Five strictly correlated electrons in a row of two model atoms

On a continuous line, the density ρ is a sum of normalized peaks, with weights 2 for exp(−3|x|) and 3 for exp(−2|x − 4|). Pairs at distance d repel with w = 1/(d + 1). V is the least mean repulsion of any plan, a joint distribution of the five positions with density ρ.

Bounds on the repulsion are rounded outwards (lower ones down, upper ones up), but the terms of a sum to the nearest. Gaps come from the printed numbers.

Let N(x) be the mean number to the left of x. For falling, convex w, Seidl's plan is optimal (Colombo, De Pascale and Di Marino): draw t uniformly from (0, 1), and put the electrons where N(x) = t, t + 1, t + 2, t + 3 and t + 4. It keeps the count in every interval as steady as whole numbers allow. Here the electrons' territories meet at x = 0.00, 1.52, 3.80 and 4.20.

To bound its energy, cut t into K equal slices. Since w is convex, a pair's mean repulsion in a slice is at least w at its mean distance (Jensen), and at most the chord of w there, drawn across all distances that the positions' ranges allow (w at the least, if they are unbounded). For K = 5, with the chords from unrounded positions:
t | ranges of the positions | mean positions | repulsion ≥ | ≤
0 to 0.2 | −∞ to −0.54, 0.00 to 0.07, 1.52 to 2.99, 3.80 to 3.89, 4.20 to 4.31 | −0.87024, 0.03561, 2.53607, 3.84424, 4.25645 | 0.5247 + 0.2269 + 0.1750 + 0.1632 + 0.2857 + 0.2080 + 0.1915 + 0.4332 + 0.3676 + 0.7081 ≥ 3.283 | 3.616
0.2 to 0.4 | −0.54 to −0.31, 0.07 to 0.17, 2.99 to 3.34, 3.89 to 3.97, 4.31 to 4.46 | −0.408, 0.120, 3.186, 3.928, 4.383 | 0.6545 + 0.2177 + 0.1874 + 0.1727 + 0.2459 + 0.2080 + 0.1900 + 0.5741 + 0.4552 + 0.6873 ≥ 3.592 | 3.621
0.4 to 0.6 | −0.31 to −0.17, 0.17 to 0.30, 3.34 to 3.54, 3.97 to 4.03, 4.46 to 4.66 | −0.2335, 0.2328, 3.4474, 4.0000, 4.5527 | 0.6820 + 0.2136 + 0.1911 + 0.1728 + 0.2373 + 0.2098 + 0.1880 + 0.6441 + 0.4750 + 0.6440 ≥ 3.657 | 3.679
0.6 to 0.8 | −0.17 to −0.07, 0.30 to 0.53, 3.54 to 3.69, 4.03 to 4.11, 4.66 to 5.01 | −0.120, 0.406, 3.617, 4.072, 4.814 | 0.6553 + 0.2111 + 0.1926 + 0.1685 + 0.2375 + 0.2143 + 0.1849 + 0.6873 + 0.4552 + 0.5741 ≥ 3.580 | 3.608
0.8 to 1 | −0.07 to 0.00, 0.53 to 1.52, 3.69 to 3.80, 4.11 to 4.20, 5.01 to ∞ | −0.036, 0.830, 3.744, 4.156, 5.507 | 0.5359 + 0.2092 + 0.1926 + 0.1528 + 0.2555 + 0.2312 + 0.1761 + 0.7082 + 0.3619 + 0.4254 ≥ 3.248 | 3.574

Averaging over the slices, with the last upper bound standing for V in gap/V:
K | V ≥ | V ≤ | gap/V | time
1 | 3.41 | 5.20 | 51% | 0.01 s
2 | 3.44 | 4.04 | 17% | 0.02 s
5 | 3.4720 | 3.6196 | 4.2% | 0.03 s
20 | 3.4844 | 3.5033 | 0.54% | 0.09 s
100 | 3.48610 | 3.48814 | 0.059% | 0.5 s
500 | 3.486260 | 3.486529 | 0.0077% | 2 s

The dual certificate is the Kantorovich potential u, whose slope at x is the leftward force from the other electrons when one is at x. With u(−∞) = 0, uncertified and from unrounded positions:
x | ρ | N(x) | the others | u′ | u
−1.5 | 0.033 | 0.011 | 0.0, 1.7, 3.8, 4.2 | 0.26 | 0.95
−1 | 0.15 | 0.050 | 0.0, 2.3, 3.8, 4.2 | 0.36 | 1.11
−0.5 | 0.67 | 0.223 | 0.1, 3.0, 3.9, 4.3 | 0.51 | 1.32
0 | 3.0 | 1.001 | −2.5, 1.5, 3.8, 4.2 | 0.16 | 1.59
0.5 | 0.67 | 1.778 | −0.1, 3.7, 4.1, 5.0 | −0.26 | 1.45
1 | 0.16 | 1.954 | 0.0, 3.8, 4.2, 5.7 | −0.09 | 1.36
1.5 | 0.054 | 1.999 | 0.0, 3.8, 4.2, 7.7 | 0.02 | 1.35
2 | 0.062 | 2.025 | −1.2, 0.0, 3.8, 4.2 | 0.06 | 1.35
2.5 | 0.15 | 2.074 | −0.9, 0.0, 3.8, 4.2 | 0.18 | 1.41
3 | 0.41 | 2.203 | −0.5, 0.1, 3.9, 4.3 | 0.35 | 1.54
3.5 | 1.1 | 2.552 | −0.2, 0.3, 4.0, 4.6 | 0.56 | 1.77
4 | 3.0 | 3.500 | −0.2, 0.2, 3.5, 4.5 | −0.08 | 1.96
4.5 | 1.1 | 4.448 | −0.3, 0.2, 3.4, 4.0 | −0.73 | 1.69
5 | 0.41 | 4.797 | −0.1, 0.5, 3.7, 4.1 | −0.53 | 1.37
5.5 | 0.15 | 4.925 | 0.0, 0.9, 3.8, 4.2 | −0.37 | 1.15
6 | 0.055 | 4.973 | 0.0, 1.1, 3.8, 4.2 | −0.27 | 0.99
6.5 | 0.020 | 4.990 | 0.0, 1.3, 3.8, 4.2 | −0.21 | 0.87

Moving the peaks, with their shapes fixed (K = 200):
centres | V ≥ | V ≤
0, 2 | 4.35510 | 4.35610
0, 3 | 3.81022 | 3.81111
0, 6 | 3.12620 | 3.12712
0, 8 | 2.9306 | 2.9317